⁷²Se in the p3/2–f5/2–p1/2 shell model with a Gaussian force

⁷²Se is modelled as six protons and ten neutrons outside an inert ⁵⁶Ni core, in the finite basis of the orbits 1p3/2, 0f5/2 and 1p1/2 at ε = 0, 0.8 and 1.1 MeV. They interact only through the force v exp(−r₁₂²/(0.8 b)²), for oscillator orbitals of length b, with v = −48, −32, 0 and 0 MeV in triplet-even, singlet-even, triplet-odd and singlet-odd states. Bound the ground-state energy E, the lowest of 7,562 levels.

Bounds are rounded outwards (lower ones down, upper ones up). Gaps come from the printed numbers, and each set of other percentages is rounded to sum to 100%, counting any unlisted rest.

Diagonal elements of the interaction V, in MeV:
p3/2–p3/2, J = 0…3: −1.25, −1.17, −0.37, −1.66
p3/2–f5/2, J = 1…4: −2.04, −0.96, −0.63, −0.96 (T = 0) and 0, −0.13, −0.05, −0.51 (T = 1)
p3/2–p1/2, J = 1, 2: −1.98, −1.66 (T = 0) and 0, −0.74 (T = 1)
f5/2–f5/2, J = 0…5: −1.15, −1.17, −0.38, −0.78, −0.16, −1.62
f5/2–p1/2, J = 2, 3: −0.59, −1.34 (T = 0) and −0.45, −0.04 (T = 1)
p1/2–p1/2, J = 0, 1: −0.63, −1.33
Between J = 0 pairs in p3/2, f5/2, p1/2, V ≈ [−1.25, −0.47, −0.89; −0.47, −1.15, −0.33; −0.89, −0.33, −0.63].

Average over all determinants of protons (p3/2)⁴ (f5/2)², neutrons (p3/2)⁴ (f5/2)⁶. Pair counts times means of the unrounded V, isospin 0 then 1, are 10·(−1.5116) + 18·(−0.5162) for p3/2–p3/2, 16·(−0.9995) + 48·(−0.2308) for p3/2–f5/2 and 7·(−1.2759) + 21·(−0.3000) for f5/2–f5/2. With Σε = 6.4, this centroid gives E ≤ −60.30.

H is the sum over 120 pairs of V + (ε₁ + ε₂)/15, whose lowest eigenvalues, with their (J, T), are at least −2.953 (1, 0), −2.601 (1, 0), −2.139 (0, 1), −1.909 (2, 0), −1.905 (3, 0), −1.671 (3, 0) and −1.517 (5, 0). So E ≥ 120·(−2.953) ≥ −354.36. By Yang's bound one pair state holds at most 16·10/(2·24) = 10/3 pairs, so filling the multiplets gives E ≥ 10·(−2.953) + 10·(−2.601) + 10·(−2.139) + (50/3)·(−1.909) + (70/3)·(−1.905) + (70/3)·(−1.671) + (80/3)·(−1.517) ≥ −232.64.

Minimizing ⟨H⟩ over two-body density matrices that obey necessary conditions gives a lower bound. Coupled to good angular momentum, the matrix has 63 entries, with ⟨T²⟩ ≥ 6. D, Q and G require ⟨O†O⟩ ≥ 0 for O = aa, a†a† and a†a, and T1 and T2 require ⟨O†O + OO†⟩ ≥ 0 for a†a†a† and a†a†a, in blocks labelled by the rank and isospin of O. Where a row's optimum clearly violates a block not yet imposed, one is named. The last row gives up isospin averaging, to fix exactly Z = 6 valence protons.
conditions | blocks, largest size | E ≥ | gap | violated eigenvalue | time
D | 10, 5 | −283.496 | 1907% | G(1, 0): −14 | 30 ms
DQ | 20, 5 | −107.148 | 321% | G(2, 0): −2.0 | 50 ms
DG | 22, 8 | −75.902 | 40% | Q(2, 0): −0.28 | 90 ms
DQG | 32, 8 | −73.976 | 23% | T2(7/2, 1/2): −0.14 | 0.1 s
+T1 | 45, 22 | −73.516 | 19% | T2(3/2, 1/2): −0.12 | 0.2 s
+T2 | 60, 66 | −71.966 | 4.9% | – | 1 s
+sharp Z | 64, 130 | −71.472 | 0.47% | – | 15 s
From above, Hartree–Fock (0.1 s) gives −70.428 and diagonalization (7,562 states, 0.8 s) gives −71.420. So −71.472 ≤ E ≤ −71.420 MeV, with the lower bound from the +sharp Z row, whose own certificate isn't printed. Gaps to that upper bound are shares of 11.120 MeV, the trial state's gain below the centroid.

In the trial state, the DQG certificate's squares make up its gap of 2.556 MeV (G 65%, Q 34%, D 1%). Of its 12 G blocks, these matter most. Listed, from unrounded values, are the lowest eigenvalue at the DQ optimum, the MeV lost if the block is dropped, its squares' value in the trial state, and the main transitions in its leading square.
block | eigenvalue | loss | value | transitions
(1, 0) | −1.99 | 2.9 | 0.07 | 63% p3/2→p3/2, 22% f5/2→f5/2, 13% f5/2→p3/2
(3, 0) | −1.94 | 1.6 | 0.16 | 56% f5/2→f5/2, 38% f5/2→p1/2, 4% p1/2→f5/2
(1, 1) | −0.72 | 0.89 | 1.02 | 27% p3/2→p3/2, 24% p1/2→p3/2, 19% f5/2→f5/2
(2, 0) | −2.03 | 0.56 | 0.19 | 52% f5/2→p3/2, 26% f5/2→p1/2, 7% p1/2→f5/2
(2, 1) | −0.53 | 0.25 | 0.19 | 36% f5/2→p1/2, 33% p1/2→p3/2, 12% f5/2→p3/2
(5, 0) | −1.32 | 0.026 | 0.02 | 100% f5/2→f5/2

The orbits' occupations (uncertified), and the number of pairs in the fullest J = 0 isotriplet, with I the total spin:
optimum | p3/2 | f5/2 | p1/2 | pairs | ⟨I²⟩
DQ | 5.68 | 7.79 | 2.53 | 21.98 | −265.6
DQG | 7.25 | 5.34 | 3.42 | 3.21 | 0.0
+T1 | 6.96 | 5.75 | 3.29 | 3.13 | 0.01
+T2 | 7.77 | 4.50 | 3.73 | 3.01 | 0.5
Hartree–Fock | 7.99 | 4.06 | 3.94 | 2.99 | 5.4
diagonalization | 7.92 | 4.20 | 3.88 | 2.99 | 0

With ⟨H⟩ ≤ −71.41 (just above the upper bound) added, the last rung proves that the lowest state has, on average, 7.78 to 7.97 nucleons in p3/2, 4.11 to 4.46 in f5/2 and 3.71 to 3.95 in p1/2. So f5/2 holds at least 3.54 fewer than the 8 of simple filling.